Lowest level of a polyomino of 19 squares with free and hard walls

· A B C · ·
D E · F G H
I J K L M N
O P Q R S ·

In the union of these 19 unit squares, a particle has the energy ∫|∇ψ|² + ∮αψ², so that ∂ψ/∂n + αψ = 0 on the boundary. Here α = ∞ (hard, ψ = 0) along the left of DIO and the left of A; and α = 0 (free, or Neumann) on every other wall. Bound the lowest eigenvalue λ, in the continuum. How does λ respond to a change of one wall?

Bounds are rounded outwards (lower ones down, upper ones up). Gaps come from the printed bounds.

Along a straight run of squares, the energy per unit probability is at least the lowest level of an interval with the same length and end coefficients.

direction | runs | length | α at the ends | level ≥
along x | ABC | 3 | 0, ∞ | 0.2741
along x | DE | 2 | 0, ∞ | 0.6168
along x | FGH | 3 | 0, 0 | 0
along x | IJKLMN | 6 | 0, ∞ | 0.0685
along x | OPQRS | 5 | 0, ∞ | 0.0986
along y | AEJP, CFLR | 4 | 0, 0 | 0
along y | B | 1 | 0, 0 | 0
along y | DIO, GMS | 3 | 0, 0 | 0
along y | HN, KQ | 2 | 0, 0 | 0

No square's two runs are cheaper than F's, so slicing gives only λ ≥ 0.

From above, try a piecewise bilinear ψ with these corner values:

 ·  0  5 10 12  ·  ·
 0  0  5 11 14 17 18
 0  3  6 13 15 17 18
 0  4  8 12 15 17 18
 0  4  8 12 15 16  ·

Summed over A to S, ∫|∇ψ|² = (150 + 184 + 52 + 36 + 124 + 52 + 40 + 6 + 76 + 88 + 192 + 40 + 24 + 6 + 96 + 96 + 96 + 54 + 16)/6 = 238 and ∫ψ² = (300 + 2254 + 4996 + 36 + 502 + 6346 + 8950 + 11028 + 148 + 1036 + 3516 + 6826 + 9228 + 11028 + 192 + 1344 + 3648 + 6588 + 8938)/36 = 2414. So λ ≤ 7/71 ≤ 0.09860.

Hersch's method gives each shared edge its own number p, and adds p∫ψ² over that edge to the energy on one side and −p∫ψ² on the other, which changes nothing in total. Each square then separates into intervals with these Robin coefficients at their ends (α at walls), and λ is at least the lowest square's level. The table gives each interval's two coefficients and its ground state, with rounded constants and coordinates measured within the square, and adds up the exact levels, each rounded down.

square | x ends: ground state | y ends: ground state | level ≥
A | (∞, −0.937): sin(0.432x) | (−0.095, 0): cosh(0.313(1−y)) | 0.1866 − 0.0981 = 0.0885
B | (0.937, −0.431): sin(0.296x + 0.31) | (0, 0): 1 | 0.0873
C | (0.431, 0): cos(0.613(1−x)) | (−0.264, 0): cosh(0.538(1−y)) | 0.3756 − 0.2890 = 0.0866
D | (∞, −0.886): sin(0.578x) | (−0.229, 0): cosh(0.498(1−y)) | 0.3343 − 0.2476 = 0.0867
E | (0.886, 0): cos(0.823(1−x)) | (−0.547, 0.095): cosh(0.768(1−y) + 0.12) | 0.6765 − 0.5895 = 0.0870
F | (0, −0.204): cosh(0.468x) | (0.059, 0.264): cos(0.552y − 0.11) | −0.2187 + 0.3050 = 0.0863
G | (0.204, −0.084): cos(0.314x − 0.58) | (−0.012, 0): cosh(0.110(1−y)) | 0.0988 − 0.0121 = 0.0867
H | (0.084, 0): cos(0.286(1−x)) | (0.005, 0): cos(0.0707(1−y)) | 0.0816 + 0.0049 = 0.0865
I | (∞, −0.979): sin(0.250x) | (−0.166, 0.229): cos(0.156y + 0.82) | 0.0627 + 0.0244 = 0.0871
J | (0.979, −0.657): sinh(0.539x + 0.62) | (−0.07, 0.547): cos(0.614y + 0.11) | −0.2906 + 0.3771 = 0.0865
K | (0.657, −0.32): sin(0.337x + 0.47) | (−0.027, 0): cosh(0.165(1−y)) | 0.1138 − 0.0273 = 0.0865
L | (0.32, −0.133): cos(0.369x − 0.71) | (0.011, −0.059): cosh(0.222y + 0.050) | 0.1358 − 0.0495 = 0.0863
M | (0.133, −0.095): cos(0.158x − 0.70) | (0.05, 0.012): cos(0.248y − 0.20) | 0.0250 + 0.0613 = 0.0863
N | (0.095, 0): cos(0.303(1−x)) | (0, −0.005): cosh(0.0708y) | 0.0920 − 0.0051 = 0.0869
O | (∞, −1.023): sinh(0.263x) | (0, 0.166): cos(0.396y) | −0.0694 + 0.1572 = 0.0878
P | (1.023, −0.495): sin(0.136x + 0.13) | (0, 0.07): cos(0.262y) | 0.0183 + 0.0683 = 0.0866
Q | (0.495, −0.288): sin(0.245x + 0.46) | (0, 0.027): cos(0.164y) | 0.0602 + 0.0267 = 0.0869
R | (0.288, −0.144): cos(0.313x − 0.74) | (0, −0.011): cosh(0.105y) | 0.0978 − 0.0111 = 0.0867
S | (0.144, 0): cos(0.371(1−x)) | (0, −0.05): cosh(0.225y) | 0.1373 − 0.0509 = 0.0864

Hence λ ≥ 0.0863, set by F, L and M. Subdividing tightens this. Each row below uses the optimal p on its grid for the lower bound, and Rayleigh–Ritz with piecewise biquadratic functions for the upper one. Graded parts grow as 1:3:5:… from both ends.

parts per side | numbers p | functions | lower | upper | gap/upper | time
1 | 26 | 90 | 0.0867 | 0.0922 | 6.0% | 6 ms
2 equal | 128 | 334 | 0.0883 | 0.0914 | 3.4% | 10 ms
4 graded | 560 | 1278 | 0.0897 | 0.0909 | 1.3% | 40 ms
8 graded | 2336 | 4990 | 0.09029 | 0.09071 | 0.46% | 0.2 s
16 graded | 9536 | 19710 | 0.09049 | 0.09065 | 0.18% | 1.4 s

With a single wall changed, the same two methods give these enclosures of λ, for seven of the 14 walls.

wall | α | lower | upper
left of DIO | ∞ → 0 | 0.0524 | 0.0538
left of A | ∞ → 0 | 0.06868 | 0.06873
right of C | 0 → ∞ | 0.1683 | 0.1728
bottom of N | 0 → ∞ | 0.2508 | 0.2566
top of D | 0 → ∞ | 0.09152 | 0.09161
bottom of B | 0 → ∞ | 0.1320 | 0.1347
bottom of OPQRS | 0 → ∞ | 0.2493 | 0.2498